The 6hγ level of OH⁸⁺ at R = 8 bohr

An electron in ℝ³ has H = −½Δ − 8/r_A − 1/r_B in atomic units, with A and B fixed 8 apart. In ξ = (r_A+r_B)/8 and η = (r_B−r_A)/8, 6hγ has axial angular momentum m = 4, no node in ξ and one node in η. We enclose the 6hγ eigenvalue E.

Bounds are rounded outwards (lower ones down, upper ones up). Gaps and percentages come from the printed numbers, unless stated otherwise.

At R = 0 the level is the 6h state of charge 9, at −9/8. 5gγ and 6hγ never cross, so at large R they end at −32/25 (n = 5 on A) and −8/9 (n = 6 on A), 6hγ with parabolic numbers n₁ = 0, n₂ = 1. The multipole series −8/9 − 1/R − 9/(8R²) + 261/(32R³) estimates −1.0155, without proof.

With E = −(1/32)p², 2r_Ar_B(H−E) splits into
X = −∂(ξ²−1)∂ + 16/(ξ²−1) + p²(ξ²−1) − 72ξ on ξ > 1 and Y = −∂(1−η²)∂ + 16/(1−η²) + p²(1−η²) − 56η on |η| < 1.
Let α be X's lowest eigenvalue, and β Y's second. Both grow with p, and they cancel at the p of 6hγ. So any p and λ with α ≥ λ ≥ −β prove E ≥ −(1/32)p², and the reverse inequalities prove the reverse.

For a lower bound take p = 5.7 and λ = −43.2, and put ν = 72/2p = 120/19 and x = 11.4(ξ−1). Expand in Laguerre functions, f = x² e^(−x/2) Σ cₖLₖ⁽⁴⁾(x), whose squared norms go as the binomials C(k+4,4). X is the diagonal 22.8(k+5/2) − ν(ν−1) − 72, plus D†D with D = x d/dx + x/2 − 101/19, minus 91.2/(x+22.8). D†D is a sum of squares that link neighbouring k. The last term is −4 plus more squares, since f²x/(x+22.8) is the minimum of (f−d)² + xd²/22.8 over a second series d with coefficients dₖ. Dropping the squares that reach k ≥ 3 can only lower X + 43.2. It leaves a diagonal tail ≥ 59.0 and this form, exact in the proof and rounded here:
−9.373c₀² + 67.13c₁² + 543.4c₂² + (3.316c₀ + 5c₁)² + 5(2.316c₁ + 6c₂)² + 4(c₀ − d₀)² + 20(c₁ − d₁)² + 60(c₂ − d₂)² + 0.8772(d₀ − d₁)² + 5.263(d₁ − d₂)².
Gaussian elimination, here and below on the exact form, gives the pivots 4.88 (d₀), 2.34 (c₀), 25.8 (d₁), 12.9 (c₁), 63.5 (d₂), 379 (c₂). Each negative one counts an eigenvalue under λ, and with no negative pivot, α ≥ −43.2.

On series Σ (2l+1)uₗPₗ⁽⁴⁾(η) of associated Legendre functions, Y − 43.2 has the form Σ C(l+4,8)[(2l+1)(l²+l−99.2)uₗ² + 56(l+5)(uₗ−uₗ₊₁)² + 32.49(l+5)(l+6)(uₗ−uₗ₊₂)²/(2l+3)]. Dropping the squares that reach l ≥ 13 leaves a tail ≥ 82.8 and this symmetric 9×9 band matrix:
l | diagonal | to l+1 | to l+2 | pivot
4 | 57.03 | −504 | −265.8 | 57.0
5 | 1167 | −5040 | −2474 | −3287
6 | 12430 | −27720 | −12866 | 27803
7 | 83348 | −110880 | −49194 | 67552
8 | 409272 | −360360 | −154054 | 186103
9 | 1.612×10⁶ | −1009008 | −418146 | 494699
10 | 5.385×10⁶ | −2522520 | −1.018×10⁶ | 1.41×10⁶
11 | 1.356×10⁷ | −5765760 | – | 3.53×10⁶
12 | 2.506×10⁷ | – | – | 4.13×10⁶
With one negative pivot, β ≥ 43.2 and E ≥ −(1/32)(5.7)² ≥ −1.016.

For an upper bound keep every square, but set the coefficients with k ≥ 3 or l ≥ 13 to zero, which can only raise α and β. At p = 5.67, λ = −43.5 and ν = 400/63, X + 43.5 gives
−9.763c₀² + 64.58c₁² + 534.0c₂² + (3.349c₀ + 5c₁)² + 5(2.349c₁ + 6c₂)² + 15(1.349c₂)² + 4(c₀ − d₀)² + 20(c₁ − d₁)² + 60(c₂ − d₂)² + 0.8818(d₀ − d₁)² + 5.291(d₁ − d₂)² + 18.52d₂²,
which is about −162 at (d₀, c₀, d₁, c₁, d₂, c₂) = (40, 50, −4, −7, 0, 1), so α < −43.5. Y − 43.5 gives Σ C(l+4,8)[(2l+1)(l²+l−99.5)uₗ² + 56(l+5)(uₗ−uₗ₊₁)² + 32.1489(l+5)(l+6)(uₗ−uₗ₊₂)²/(2l+3)]:
l | diagonal | to l+1 | to l+2 | pivot
4 | 51.54 | −504 | −263.0 | 51.5
5 | 1112 | −5040 | −2448 | −3817
6 | 12117 | −27720 | −12731 | 25955
7 | 82063 | −110880 | −48677 | 63539
8 | 404995 | −360360 | −152437 | 164187
9 | 1.599×10⁶ | −1009008 | −413756 | 307456
10 | 5.354×10⁶ | −2522520 | −1.007×10⁶ | −1.44×10⁶
11 | 1.576×10⁷ | −5765760 | – | 2.89×10⁷
12 | 4.189×10⁷ | – | – | 4.24×10⁷
With 2 negative pivots, β < 43.5 and E < −1.004.

Keeping N Laguerre and L Legendre terms, and tuning p, gives these bounds on E. The spreads are the distances between the two bounds on α, and on β, at the true p.
N | L | α spread | β spread | lower | upper | gap/(−E) | time
0 | 0 | – | – | −3.75 | none | – | 7 ms
2 | 3 | 0.6 | 59 | −2.39 | −0.82 | 155% | 8 ms
2 | 5 | 0.6 | 17 | −1.23 | −0.96 | 27% | 8 ms
2 | 7 | 0.6 | 5 | −1.094 | −1.007 | 8.6% | 8 ms
3 | 9 | 0.004 | 0.09 | −1.0134 | −1.0120 | 0.14% | 7 ms
3 | 11 | 0.004 | 0.0008 | −1.012219 | −1.012150 | 0.0068% | 8 ms
4 | 13 | 1×10⁻⁶ | 3×10⁻⁶ | −1.012163944 | −1.012163878 | 6.5×10⁻⁶% | 9 ms
The first row, with no squares, solves 10p + 36/p − 1296/p² = 102. With long cuts but one whole group of squares omitted, the bound is −1.81 without 56(1−η) (79% too low), −1.64 without p²(1−η²) (62% too low), −1.12 without D†D (11% too low) and −1.025 without the differences of the dₖ (1.3% too low). The estimate −1.0155 was 0.33% too low.

Uncertified, the eigenfunctions of X and Y for 6hγ have ⟨ξ⟩ = 1.574, ⟨ξ²⟩ = 2.538, ⟨η⟩ = 0.448 and ⟨η²⟩ = 0.288. So ⟨1/r_A⟩ = (1/4)(1.574 + 0.448)/(2.538 − 0.288) = 0.225, ⟨1/r_B⟩ = (1/4)(1.574 − 0.448)/(2.538 − 0.288) = 0.125. Their unrounded values give ⟨−½Δ⟩ = 0.910 and, by the virial theorem, dE/dR = 0.013.

Changing B's charge at R = 8, cuts that reach a gap of 0.01% before rounding give:
Z_B | p | N | L | E
0 | 5.3 | 3 | 11 | [−0.88892, −0.88888]
0.25 | 5.4 | 3 | 11 | [−0.91941, −0.91936]
0.5 | 5.5 | 3 | 11 | [−0.95011, −0.95006]
0.75 | 5.6 | 3 | 11 | [−0.98105, −0.98098]
1 | 5.7 | 3 | 11 | [−1.0123, −1.0121]
1.25 | 5.8 | 3 | 11 | [−1.0437, −1.0435]
1.5 | 5.9 | 3 | 11 | [−1.0753, −1.0752]